Stark shift of ethyl cyanate at 2 kV/cm

Treat ethyl cyanate (SMILES CCOC#N), with the dihedral C–C–O–C near 180°, as a rigid rotor with principal axes a, b and c, ignoring nuclear spin and any torsion or inversion (whose tunnelling can average away a component of a real dipole). Its calculated dipole (B3LYP/def2-SVPD) is 4.99 D along the a axis and 0.65 D along the b axis. With no angular momentum about the field, a state is a function of the field's direction n = (x, y, z) in the frame (a, b, c). In GHz, with its rounded rotational constants, a coupling of 0.5034 per D·kV/cm and L = −i n×∇ on the unit sphere,

H = 31.55 L_x² + 2.496 L_y² + 2.383 L_z² − 5.02x − 0.65y.

Bound its lowest eigenvalue E, and how well 2 kV/cm orients the dipole. All claims are about this model, not about experiment.

Bounds, including derived ones and any figure marked "at least", are rounded outwards (lower ones down, upper ones up), and the field term's minimum is rounded down. Gaps and percentages come from the printed bounds.

The field term alone gives E ≥ −5.06191. To use the kinetic energy, take Barta's bound E ≥ min Hψ/ψ with ψ = exp(k·n). The linear part of this local energy is (4.879k_x − 5.02)x + (33.933k_y − 0.65)y, when k_z = 0, and the rest is −31.55(n×k)_x² − 2.496(n×k)_y² − 2.383(n×k)_z². Cancelling the linear part, with k ≈ (1.03, 0.0192, 0), proves E ≥ −2.66. The better choice k = (0.73, 0.018, 0) has

Hψ/ψ ≈ −1.4583x − 0.0392y − 0.0008x² + 0.0626xy − 1.2699y² − 1.3403z².

Add 1.341(x² + y² + z² − 1), which is zero, and complete the squares:

1.34(x + 0.02336y − 0.5441)² + 0.07037(y − 0.03648)² + 0.0006594z² − 1.7378.

Done in exact fractions, this gives E ≥ −1.738.

From above, k = (0.86, 0.02, 0) has |⟨n⟩| = coth 2|k| − 1/(2|k|) = 0.484952, with |k| = 0.860233, and energy (0.484952/0.860233)(2.4395·0.86² + 16.9665·0.02² − 5.02·0.86 − 0.65·0.02). Hence E ≤ −1.420.

For a convergent ladder, keep the spherical harmonics up to J, and within the rest replace the field term by its minimum, about −5.06191. That lowers H and leaves only shell J + 1 coupled; higher shells lie above 2.383(J + 2)(J + 3) − 5.06191. At J = 0 the coupled levels solve E = −5.02²/[3(−0.183 − E)] − 0.65²/[3(28.871 − E)], the rest of shell 1 lies at 28.984, and the bound is the least of all these.

J | lower | Ritz (upper) | gap/|E| | time
0 | −3.0 | 0 | 210% | 6 ms
1 | −1.47 | −1.35 | 8.4% | 5 ms
2 | −1.4316 | −1.4302 | 0.098% | 6 ms
3 | −1.4313348 | −1.4313296 | 0.00036% | 6 ms
4 | −1.4313343 | −1.4313342 | 7.0×10⁻⁶% | 10 ms

So the exponentials miss E by 21% from below and 0.79% from above, and the ladder passes them at J = 1 and J = 2. Second-order perturbation theory, −(5.02²/4.879 + 0.65²/33.933)/3 = −1.726, is too low by at least 0.29. Harmonic libration about the field, with quanta 4.912 and 5.488, gives half their sum less 5.06191, or 0.138, too high by at least 1.5. Taken alone, the dipole along a gives [−1.4279, −1.4278] and the dipole along b gives [−0.0041502, −0.0041501]; their sum is too low by at least 0.00061.

E is concave in the field, and its slope against the relative field is −√(5.02² + 0.65²)⟨cos⟩, for the angle between dipole and field. At 1.98 and 2.02 kV/cm it is at least −1.40682 and −1.45599, against at most −1.43133 midway. So (−1.40682 + 1.43133)/0.01 ≤ √(5.02² + 0.65²)⟨cos⟩ ≤ (−1.43133 + 1.45599)/0.01, and for ethyl cyanate ⟨cos⟩ lies in [0.4842, 0.4872]. The last Ritz state has ⟨n⟩ = (0.488, 0.011, 0), uncertified, for a dipole along (0.992, 0.128, 0). The next eigenvalue of this H, 4.879 above E without a field, lies in [5.605793, 5.605794] by the last row's matrices, which is 7.03712 to 7.03713 above it.

Gaps and ratios use the printed bounds unless stated. Intermediate decimals and uncertified values are each rounded from full precision. The comparisons with E use the table's best bounds, which are tighter than the worked exponentials'.